Bounds on the magnetization curve of the spin-1 Heisenberg antiferromagnet on the staggered dimer square lattice, J = (1/4, 3/4, 1)

Spins 1 sit on the infinite staggered dimer square lattice. Its 2D cell has two sites (A1, A2), and A2(−1,1) is A2 shifted by (−1,1) cells. Each cell's four bonds form three symmetry classes:
class 1, J₁ = 1/4: A1–A2 (making dimers)
class 2, J₂ = 3/4: A1–A2(−1,1) (making dimers)
class 3, J₃ = 1: A1–A2(−1,0), A1–A2(0,1) (making chains)
H = Σ J Sᵢ·Sⱼ − h Σ Sᶻᵢ counts each bond once, with ħ = 1. Bound the ground-state energy per site e at every h ≥ 0, and the field h* at which all spins become polarized.

Decimal bounds and ranges are rounded outwards (lower ends down, upper ends up). Gaps come from the rounded bounds.

Let c₁, c₂, c₃ be the mean of ⟨S·S⟩ over each class, and m that of ⟨Sᶻ⟩. Then e = (1/8)c₁ + (3/8)c₂ + c₃ − hm. A piece with total spin T has Tᶻ ≤ T, so any rising line under its levels, plotted against T, is an operator inequality in Tᶻ. Averaged over the piece's symmetry copies, it holds for these means in any state. S₁, S₂, … are a piece's spins as listed, and a sum of spins shares its letter with its quantum number.

The bond A1–A2 has levels −2, −1, 1 at T = 0, 1, 2, so c₁ ≥ max[−2, 2m − 2, 4m − 3].
The bond A1–A2(−1,1) likewise gives c₂ ≥ max[−2, 2m − 2, 4m − 3].
The bond A1–A2(−1,0) likewise gives c₃ ≥ max[−2, 2m − 2, 4m − 3].
(a) On the three-arm star {A1, A2(−1,0), A2(0,1), A2(−1,1)}, K = S₂+S₃+S₄ and T = S₁+K give S₁·K = (1/2)T(T+1) − (1/2)K(K+1) − 1. Its lowest level for each T is −2, −3, −4, −1, 3 at T = 0, 1, 2, 3, 4, and Tᶻ averages to 4m. So
  c₂ + 2c₃ ≥ max[−4, 12m − 10, 16m − 13].
(b) On the square {A1, A1(1,0), A2, A2(0,1)} (opposite corners first), K = S₁+S₂, L = S₃+S₄ and T = K+L give K·L = (1/2)T(T+1) − (1/2)L(L+1) − (1/2)K(K+1). Its lowest level for each T is −6, −5, −3, 0, 4 at T = 0, 1, 2, 3, 4, and Tᶻ averages to 4m. So
  c₁ + c₂ + 2c₃ ≥ max[−6, 4m − 6, 8m − 7, 12m − 9, 16m − 12].
(c) The three-arm star {A1, A2, A2(−1,0), A2(0,1)} has the levels of (a), and Tᶻ averages to 4m. So
  c₁ + 2c₃ ≥ max[−4, 12m − 10, 16m − 13].

Minimizing e under these, with c₁ ≤ 1, c₂ ≤ 1, c₃ ≤ 1 and |m| ≤ 1, gives a broken line:
h | optimal c₁, c₂, c₃ | optimal m | e ≥
0 to 3/2 | −1, −1, −3/2 | 1/4 | −2 − (1/4)h
3/2 to 3 | −1/3, −4/3, −4/3 | 1/3 | −15/8 − (1/3)h
3 to 11/2 | 0, −1, −1 | 1/2 | −11/8 − (1/2)h
11/2 to 6 | 0, 0, 0 | 3/4 | −(3/4)h
above 6 | 1, 1, 1 | 1 | 3/2 − h
As e is concave in h, and its slope is at least −1, only the corners need proof, each by a positive combination of the inequalities:
  h = 0: e = (3/8)(c₂ + 2c₃) + (1/8)(c₁ + 2c₃) ≥ −3/2 − 1/2 = −2
  h = 3/2: e = (1/4)(c₃ − 2m) + (1/4)(c₂ + 2c₃) + (1/8)(c₁ + c₂ + 2c₃ − 8m) ≥ −1/2 − 1 − 7/8 = −19/8
  h = 3: e = (1/4)(c₂ − 2m) + (3/4)(c₃ − 2m) + (1/8)(c₁ + c₂ + 2c₃ − 8m) ≥ −1/2 − 3/2 − 7/8 = −23/8
  h = 11/2: e = (1/4)(c₂ − 4m) + (3/4)(c₃ − 4m) + (1/8)(c₁ + c₂ + 2c₃ − 12m) ≥ −3/4 − 9/4 − 9/8 = −33/8
  h = 6: e = (1/8)(c₁ − 4m) + (3/8)(c₂ − 4m) + (c₃ − 4m) ≥ −3/8 − 9/8 − 3 = −9/2

Trial states give upper bounds. In the cone state the spins have azimuth 0° at A1, 180° at A2 in every cell, and one polar angle θ. So e ≤ −(3/2) sin²θ + (3/2) cos²θ − h cos θ, which is least at cos θ = (1/6)h, up to 1.
State 1 has A1 down and the rest up: c₁ = −1, c₂ = −1, c₃ = −1 and m = 0, so e ≤ −3/2.
State 2 has all spins up: c₁ = 1, c₂ = 1, c₃ = 1 and m = 1, so e ≤ 3/2 − h.

The pieces are added one at a time below. Gaps are relative to 1.500, the size of the trial energy at h = 0. The last column is what the inequalities allow once e is at most the trial energy, before that is rounded.
h | e ≥ from bonds | with (a) | with (b) | with (c) | e ≤ | gap | m over its saturated value
0 | −3.000 | −2.250 | −2.250 | −2.000 | −1.500 (state 1) | 33% | ≤ 0.46
1 | −3.000 | −2.334 | −2.250 | −2.250 | −1.583 (cone) | 44% | ≤ 0.57
2 | −3.000 | −2.667 | −2.542 | −2.542 | −1.833 (cone) | 47% | ≤ 0.66
3 | −3.000 | −3.000 | −2.875 | −2.875 | −2.250 (cone) | 42% | 0.08 to 0.75
4 | −3.500 | −3.500 | −3.375 | −3.375 | −2.833 (cone) | 36% | 0.20 to 0.84
5 | −4.000 | −4.000 | −3.875 | −3.875 | −3.583 (cone) | 19% | 0.35 to 0.92

Above h = 6 the lower bound equals the polarized state's energy, so h* ≤ 6. The cone is lower than that state up to h = 6. So h* = 6 exactly.